Squares of differential operators for a quartic dispersion

(a) On the line, with p = −i d/dx, let H = p⁴ + px²p + 6p² + 2x⁴. Enclose E₀, the infimum of ⟨H⟩.
(b) As in (a), with H = p⁴ + 4px²p + 6p² + 2x⁴.

Bounds are rounded outwards (lower ones down, upper ones up). Gaps and percentages come from the rounded numbers as printed.

(a) H is real, so take ψ real. Products are reduced by parts: ∫fψψ′ = −½∫f′ψ², ∫fψ′ψ″ = −½∫f′ψ′² and ∫fψψ″ = ∫(½f″ψ² − fψ′²).

The squares
  ‖ψ″ − (1/2)x²ψ + (1/2)ψ‖² = ⟨p⁴ + px²p − p² + (1/4)x⁴ − (1/2)x² − 3/4⟩
  (7/4)‖x²ψ − (5/7)ψ‖² = ⟨(7/4)x⁴ − (5/2)x² + 25/28⟩
  7‖ψ′ + (9/14)xψ‖² = ⟨7p² + (81/28)x² − 9/2⟩
  (3/28)‖xψ‖² = ⟨(3/28)x²⟩
add up to ⟨H − 61/14⟩, so E₀ ≥ 61/14 > 4.357.

Mixing xψ′ into the squares does better:
  ‖ψ″ + (4/3)x²ψ + (11/6)xψ′ + (1/2)ψ‖² = ⟨p⁴ + (25/36)px²p − (17/6)p² + (16/9)x⁴ − 6x² + 2⟩
  (2/9)‖x²ψ + xψ′‖² = ⟨(2/9)px²p + (2/9)x⁴ − (2/3)x²⟩
  (1/12)‖xψ′ + ψ‖² = ⟨(1/12)px²p⟩
  (53/6)‖ψ′ + (46/53)xψ‖² = ⟨(53/6)p² + (1058/159)x² − 23/3⟩
  (2/159)‖xψ‖² = ⟨(2/159)x²⟩
These add up to ⟨H − 17/3⟩, so E₀ ≥ 17/3 > 5.666.

The state e^(−2x²/5) has ⟨p⁴⟩ = 12/25, ⟨px²p⟩ = 3/4, ⟨p²⟩ = 2/5 and ⟨x⁴⟩ = 75/64, so E₀ ≤ 12/25 + 3/4 + 12/5 + 75/32 = 4779/800 < 5.974.

The state (1 + x²/3)e^(−2x²/3) has ⟨p⁴⟩ = 140/249, ⟨px²p⟩ = 273/332, ⟨p²⟩ = 110/249 and ⟨x⁴⟩ = 4833/5312, so E₀ ≤ 140/249 + 273/332 + 220/83 + 4833/2656 = 46651/7968 < 5.855.

So 5.666 ≤ E₀ ≤ 5.855, a gap of 3.5% of the height above the least value of H's Weyl symbol (5.34). Numerically (uncertified) E₀ ≈ 5.8407. On the same scale the lower bounds 4.357 and 5.666 miss it by 28% and 3.3%, and the upper bounds 5.974 and 5.855 by 2.5% and 0.27%.

(b) The squares
  ‖ψ″ − (7/5)x²ψ + (7/5)ψ‖² = ⟨p⁴ + (14/5)px²p − (14/5)p² + (49/25)x⁴ − (98/25)x² − 21/25⟩
  (1/25)‖x²ψ − ψ‖² = ⟨(1/25)x⁴ − (2/25)x² + 1/25⟩
  (6/5)‖xψ′‖² = ⟨(6/5)px²p⟩
  (44/5)‖ψ′ + (29/44)xψ‖² = ⟨(44/5)p² + (841/220)x² − 29/5⟩
  (39/220)‖xψ‖² = ⟨(39/220)x²⟩
add up to ⟨H − 33/5⟩, so E₀ ≥ 33/5 = 6.6.

Mixing xψ′ into the squares does better:
  ‖ψ″ + (7/5)x²ψ + (13/5)xψ′ + ψ‖² = ⟨p⁴ + (99/25)px²p − (23/5)p² + (49/25)x⁴ − (203/25)x² + 6/5⟩
  (1/25)‖x²ψ − xψ′‖² = ⟨(1/25)px²p + (1/25)x⁴ + (3/25)x²⟩
  (53/5)‖ψ′ + (46/53)xψ‖² = ⟨(53/5)p² + (2116/265)x² − 46/5⟩
  (4/265)‖xψ‖² = ⟨(4/265)x²⟩
These add up to ⟨H − 8⟩, so E₀ ≥ 8.

The state e^(−5x²/12) has ⟨p⁴⟩ = 25/48, ⟨px²p⟩ = 3/4, ⟨p²⟩ = 5/12 and ⟨x⁴⟩ = 27/25, so E₀ ≤ 25/48 + 3 + 5/2 + 54/25 = 9817/1200 < 8.181.

So 8.000 ≤ E₀ ≤ 8.181, a gap of 2.9% of the height above the least value of H's Weyl symbol (6.15). Numerically (uncertified) E₀ ≈ 8.1533. On the same scale the lower bounds 6.600 and 8.000 miss it by 25% and 2.5%, and the upper by 0.45%.